Josephson array at offset charge 1/2 on the tetragonal lattice: moment bootstrap

On the infinite tetragonal lattice (square layers directly above one another), each site has a phase θ and an integer charge n = −i∂/∂θ. A site has 4 in-plane bonds and 2 interlayer bonds. With ν = n − 1/2 and θ_ij = θ_i − θ_j,
H = ½ Σ ν_i² + (1/8) Σ_⟨ij⟩ ν_i ν_j − (1/3) Σ_in-plane cos θ_ij − (1/30) Σ_interlayer cos θ_ij.
Bound the ground-state energy per site, e.

Bounds and proved ranges are rounded outwards (lower ends down, upper ends up). Gaps come from the rounded bounds.

A first lower bound is an uncertainty relation. Let C + iS = (1/3) Σ_in-plane exp i(θ − θ_j) + (1/30) Σ_interlayer exp i(θ − θ_j) around a site, so that C² + S² ≤ 1.96. For A = ν − iS, A†A ≥ 0 reads ν² ≥ C − S². Using 2ν_i ν_j ≥ −ν_i² − ν_j², a site's energy is at least (1/8)ν² − ½C ≥ (1/8)C² − (3/8)C − 0.245, so e ≥ −0.52625. Using instead ν² ≥ 1/4 and C ≤ 1.4 gives −0.66875.

Trial states give the upper bounds −0.176 from a mean-field product with ⟨n⟩ = 0.50 and |⟨exp iθ⟩| = 0.76; −0.192 from a product of clusters of 4 sites.

The bootstrap works with the moments of a large periodic lattice's ground state, which stays a ground state when averaged over the space group, complex conjugation, the global phase and (θ, ν) → (−θ, −ν). Let 1 be a neighbour of site 0 across an in-plane bond and 2 be a neighbour across an interlayer bond, and average over the choices. Products are Weyl-ordered. Then
e = ½⟨ν²⟩ + ¼⟨ν₀ν₁⟩ + (1/8)⟨ν₀ν₂⟩ − (2/3)⟨cos(θ₀ − θ₁)⟩ − (1/30)⟨cos(θ₀ − θ₂)⟩.
Minimizing this under constraints that the ground state obeys gives a lower bound. For any operators O, the matrix ⟨O†O′⟩ is positive (positivity), and ⟨[H, O]⟩ = 0 (stationarity). As no O can lower the energy, the matrix G(O, O′) = ½⟨O†[H, O′] + O′†[H, O]⟩ is positive too (stability). For example,
G(ν, ν) = (2/3)⟨cos(θ₀ − θ₁)⟩ + (1/30)⟨cos(θ₀ − θ₂)⟩
G(exp(iθ), exp(iθ)) = 1/2

The first rung is positivity for the operators 1, ν₀, and ν_j and exp ±iθ_0j for the 6 neighbours j of site 0. Later rungs add stationarity and stability, which grow with the moments in use, and these groups of operators (not counting any that the first rung has):
phases (25 operators): exp iθ within two steps
far (78 operators): ν and exp iθ_ij on bonds with an end within one step
two-step (66 operators): exp iθ_ik for two-step paths ijk that contain site 0
doubles (102 operators): exp 2iθ_ij on bonds at site 0, and exp ±i(θ_ji + θ_jk) for paths ijk that contain site 0
kicks (38 operators): exp iθ_i times 1, ν_i, ν_j or exp iθ_ij on the same bonds
currents (24 operators): ν_i exp ±iθ_ij there
integers: ⟨O†N(N − 1)O′⟩ is positive for phase factors O, as N = n₀ or n₀ + n_j is a whole number
Each dual certificate is checked in interval arithmetic. Its residual is controlled by a priori bounds from ⟨ν²⟩ ≤ 7.4, which holds because e is at most the energy of n = 0.

Each row keeps the earlier constraints. Where there was a choice, the first column shows the gap that each candidate would leave, and the best was taken. Gaps to −0.192 are relative to the best trial state's gain over the state n = 0, which is 7/32 + 0.192 ≈ 0.411.
gap if added | added | moments | largest matrix | e ≥ | gap | seconds (other candidates excluded)
– | first rung | 19 | 20 | −0.324 | 32% | 0.02
phases 32%, far 28%, two-step 25%, doubles 21%, kicks 20%, currents 21%, integers 32%, stationarity 32%, stability 32% | kicks | 62 | 38 | −0.274 | 20% | 0.05
phases 18%, far 17%, two-step 18%, doubles 20%, currents 20%, integers 20%, stationarity 20%, stability 19% | far | 152 | 98 | −0.261 | 17% | 0.3
phases 16%, two-step 16%, doubles 16%, currents 14%, integers 17%, stationarity 17%, stability 16% | currents | 189 | 122 | −0.251 | 14% | 0.4
phases 14%, two-step 13%, doubles 13%, integers 14%, stationarity 14%, stability 14% | doubles | 622 | 224 | −0.244 | 13% | 4
phases 12%, two-step 11%, integers 12%, stationarity 12%, stability 13% | two-step | 981 | 290 | −0.239 | 11% | 9
phases 11%, integers 11%, stationarity 11%, stability 11% | integers | 1341 | 290 | −0.238 | 11% | 11
phases 11%, stationarity 11%, stability 11% | stationarity | 1341 | 290 | −0.238 | 11% | 13
phases 11%, stability 11% | stability | 3065 | 290 | −0.237 | 11% | 55
– | phases | 3215 | 290 | −0.237 | 11% | 69
The last rung has 108 stationarity equations. Its gap is 13% without far, 12% without currents, 12% without doubles and still 11% without any one of two-step, stationarity, stability, integers, phases or kicks.

Some optimal moments of the first and last rungs follow. They are uncertified, and quantities at an optimum use their unrounded values. Extremizing a moment on the last rung, with the energy held below the best trial state's, proves a range for it. A dash marks a first-rung moment that isn't in e, or a range that wasn't calculated.
moment | first rung | last rung | proved range
⟨ν²⟩ | 0.32 | 0.46 | 0.35 to 0.85
⟨cos(θ₀ − θ₁)⟩ | 0.66 | 0.63 | 0.48 to 0.69
⟨cos(θ₀ − θ₂)⟩ | 0.53 | 0.54 | −0.59 to 0.67
⟨ν₀ν₁⟩ | −0.082 | −0.102 | –
⟨cos(2θ₀ − 2θ₁)⟩ | – | 0.149 | –
In all, −0.237 ≤ e ≤ −0.192. Fitted to the last rung's moments, the operator A ≈ ν₀ − 0.35i Σ_in-plane sin θ_0j − 0.13i Σ_interlayer sin θ_0j + 0.078i Σ_in-plane sin 2θ_0j + 0.048i Σ_interlayer sin 2θ_0j has ⟨A†A⟩ = 0.0050 before rounding, against 0.46 for its first term alone, so its square is a nearly tight constraint.

With kicks, far, currents, doubles and two-step added, at other Josephson couplings:
factor | e ≥ | trial state's e | ⟨ν²⟩
1/4 | −0.011 | 0.027 | −0.01 to 0.37
1/2 | −0.058 | −0.007 | 0.001 to 0.67
2 | −0.710 | −0.655 | 0.40 to 1.26
4 | −1.791 | −1.718 | 0.68 to 1.83